The low levels of HeH₅⁶⁺ as a pentagonal pyramid

Nuclei 1–5 (charge 1) are at height z = 0, 1.275 from the z axis, at azimuths 0°, 72°, …, 288°; nucleus 6 (charge 2) is at (0,0,1.5). They are held fixed. An electron in ℝ³, at distances r₁, …, r₆ from them, has H = −½Δ − 1/r₁ − … − 1/r₅ − 2/r₆ in atomic units. Which levels lie below −2, and in what order?

Bounds are rounded outwards (lower ones down, upper ones up). Gaps come from the printed bounds.

The point group C₅v makes the sites within {1–5} equivalent. Its 4 symmetry sectors are named here by a function that belongs to each, about the centroid, (s) being the invariant one and φ the azimuth; (x,y) and (xy) are 2-fold. The second level of (s) is called 2(s). One s orbital on each of the 6 sites spans 2×(s), (x,y) and (xy), and the 18 p orbitals span 3×(s), 4×(x,y), 3×(xy) and (sin 5φ).

The table gives the distances Rᵢⱼ and, from their unrounded values, the potential of the other charges Zⱼ and ⟨H⟩ (rounded up) in each nucleus's own 1s orbital.
site | to 1 | to 2 | to 3 | to 4 | to 5 | to 6 | Σ Zⱼ/Rᵢⱼ | 1s energy
1 | 0 | 1.50 | 2.43 | 2.43 | 1.50 | 1.97 | 3.17 | −3.42
6 | 1.97 | 1.97 | 1.97 | 1.97 | 1.97 | 0 | 2.54 | −4.53

By Birman–Schwinger, the levels below −(2)²/2 are as many as the eigenvalues above 2 of Σ ZᵢPᵢₙ/n, where Zᵢ is site i's charge and Pᵢₙ projects on its shell n of Sturmians (hydrogen orbitals with exponent 2) in the inner product of −½Δ + 2. Past shell N, replacing 1/n by 0 can only lower that count, and by 1/(N+1) only raise it. The larger count is finite once 7/(N+1) < 2, from N = 3 on. Interval arithmetic gives these numbers of levels in each sector, and of states in all:
N | (s) | (x,y) | (xy) | others | states | time
2 | ≥1 | ≥0 | ≥0 | ≥0 | ≥1 | 10 ms
3 | 2–6 | 1–4 | 0–3 | 0 | 4–20 | 40 ms
4 | 3–5 | 1–2 | 0–1 | 0 | 5–11 | 40 ms
6 | 4 | 2 | 1 | 0 | 10 | 70 ms
So exactly 10 states, not counting spin, lie below −2.

Moving the exponent from 2 until a count changes encloses each level E.
level | N=4 (0.2 s) | N=8 (0.5 s) | N=13 (4.8 s) | functions | last gap/(−E)
1(s) | [−4.97, −4.44] | [−4.752, −4.677] | [−4.729, −4.708] | 588 | 0.4%
2(s) | [−4.01, −3.36] | [−3.839, −3.768] | [−3.817, −3.797] | 588 | 0.5%
3(s) | [−2.56, −2.07] | [−2.409, −2.391] | [−2.4030, −2.3988] | 588 | 0.2%
4(s) | [−2.44, −1.86] | [−2.351, −2.322] | [−2.3423, −2.3348] | 588 | 0.3%
1(x,y) | [−3.49, −3.13] | [−3.424, −3.404] | [−3.4183, −3.4134] | 983 | 0.1%
2(x,y) | [−2.37, −1.78] | [−2.278, −2.264] | [−2.2740, −2.2712] | 983 | 0.1%
1(xy) | [−2.62, −1.86] | [−2.461, −2.431] | [−2.4522, −2.4451] | 977 | 0.3%
Of 14 pairs of levels in different sectors, these columns order 8, 14 and 14. N = 13 proves 1(s) < 2(s) < 1(x,y) < 1(xy) < 3(s) < 4(s) < 2(x,y).

The first excitation, to 2(s), costs between 0.891 and 0.932.

With all lengths times 2, N = 13 gives 1(s) in [−3.34, −3.20], 2(s) in [−2.370, −2.358], 1(x,y) in [−2.160, −2.149], 1(xy) in [−1.882, −1.860], 3(s) in [−1.813, −1.784], 4(s) in [−1.6629, −1.6543] and 2(x,y) in [−1.6999, −1.6922]. So on the way 4(s) crosses 2(x,y).